A ground-state bootstrap for a spin-½ chain of period two with XYY, ZX and Z terms

Each cell n ∈ ℤ has two spins ½, with Pauli matrices (Xₙ, Yₙ, Zₙ) and (X′ₙ, Y′ₙ, Z′ₙ), and

H = Σₙ [X′ₙYₙ₊₁Y′ₙ₊₁ − 0.5 XₙY′ₙYₙ₊₁ − 1.5 Z′ₙXₙ₊₁ + 0.25 Zₙ].

Without a trial state, bound ⟨XₙY′ₙYₙ₊₁⟩ and the energy per cell, e, in every translation-invariant ground state.

Bounds are rounded outwards (lower ones down, upper ones up). Widths and percentages come from the printed bounds.

A ground state is stationary and no local operator A can lower its energy, so ⟨[H, A]⟩ = 0 and ⟨A†[H, A]⟩ ≥ 0. For example,

[H, Xₙ] = 2i(0.25Yₙ + 0.5Xₙ₋₁Y′ₙ₋₁Zₙ − X′ₙ₋₁ZₙY′ₙ),
[H, Zₙ] = 2i(1.5Z′ₙ₋₁Yₙ − 0.5Xₙ₋₁Y′ₙ₋₁Xₙ + X′ₙ₋₁XₙY′ₙ + 0.5YₙY′ₙYₙ₊₁),
[H, X′ₙ] = 2i(−1.5Y′ₙXₙ₊₁ − X′ₙ₋₁YₙZ′ₙ + 0.5XₙZ′ₙYₙ₊₁),
[H, Z′ₙ] = 2i(X′ₙ₋₁YₙX′ₙ − 0.5XₙX′ₙYₙ₊₁ − Y′ₙYₙ₊₁Y′ₙ₊₁).

A semidefinite program over locally translation-invariant density matrices on five spins (ordered 1, 1′, 2, …) gives only ⟨XₙY′ₙYₙ₊₁⟩ ≥ −0.708. Each line adds one equation, or the real part of one inequality, rescaled and with its strings translated to the origin. It was picked for its gain and brevity, from up to 12 violated ones tried at that step. Its value at the previous optimum and the program's new bound follow. Any last steps that gained almost nothing are left out.
- A = Y₂ + iZ′₁Z₂: ⟨Z₁ − 12Z′₁X₂ − 4X₁Y′₁Y₂ + 4X′₁Y₂Y′₂ + 4Z′₁Y′₂Y₃⟩ ≤ −12 (was 2.83), and still ⟨XₙY′ₙYₙ₊₁⟩ ≥ −0.708.
- A = Y′₁Z₂: ⟨X₁Y′₁Y₂⟩ ≥ 0 (was −0.71), and now ⟨XₙY′ₙYₙ₊₁⟩ ≥ −0.001.

Starting afresh from e ≤ 2.167:
- A = X′₁ + iY′₁X₂: ⟨Z₁ − 12Z′₁X₂ + 4X₁X′₁Z₂ − 4X₁Y′₁Y₂ + 4X′₁Y₂Y′₂⟩ ≤ −12 (was 17.69), and now e ≤ −1.146.
- A = Y′₁Z₂: ⟨X₁Y′₁Y₂⟩ ≥ 0 (was −0.71), and now e ≤ −1.499.
The short conditions tried left ⟨XₙY′ₙYₙ₊₁⟩ ≤ 0.708 almost or wholly unchanged.

The state may be averaged over complex conjugation and over the Pauli strings that commute with H, which settles many equations. With the remaining ones that fit the window (for single strings A within it), and the inequalities of all A on k adjacent spins, the bounds are as follows. Widths are those of e, relative to the estimate |e| ≈ 2.07878 from the trial state below.

spins | k | equations | ⟨XₙY′ₙYₙ₊₁⟩ | e | width / |e| | time
4 | 1 | 1 | −0.877 to 1 | −2.630 to −0.249 | 115% | 0.08 s
5 | 2 | 6 | −0.001 to 0.707 | −2.164 to −1.516 | 31% | 0.3 s
6 | 3 | 26 | 0.247 to 0.645 | −2.1148 to −1.853 | 13% | 2 s

A matrix-product state of bond dimension 32 has ⟨XₙY′ₙYₙ₊₁⟩ = 0.5197 and proves e ≤ −2.07878. On six spins:

conditions | ⟨XₙY′ₙYₙ₊₁⟩
equations only | −0.708 to 0.708
equations, k = 1 | −0.648 to 0.708
equations, k = 2 | −0.001 to 0.672
equations, k = 3 | 0.247 to 0.645
e ≤ −2.07878 only | 0.431 to 0.668
equations, k = 3, e ≤ −2.07878 | 0.471 to 0.634

The interval from commutators, of width 0.398, is 1.7 times wider than the one from the trial energy, of width 0.237. On six spins positivity alone gives e ≥ −2.1192, and commutators raise that to −2.1148, closing about 11% of its gap to −2.07878. Without a trial state, the best bounds are 0.247 ≤ ⟨XₙY′ₙYₙ₊₁⟩ ≤ 0.645 and −2.1148 ≤ e ≤ −1.853. They come from the first table's row for six spins. The programs' certificates are not printed.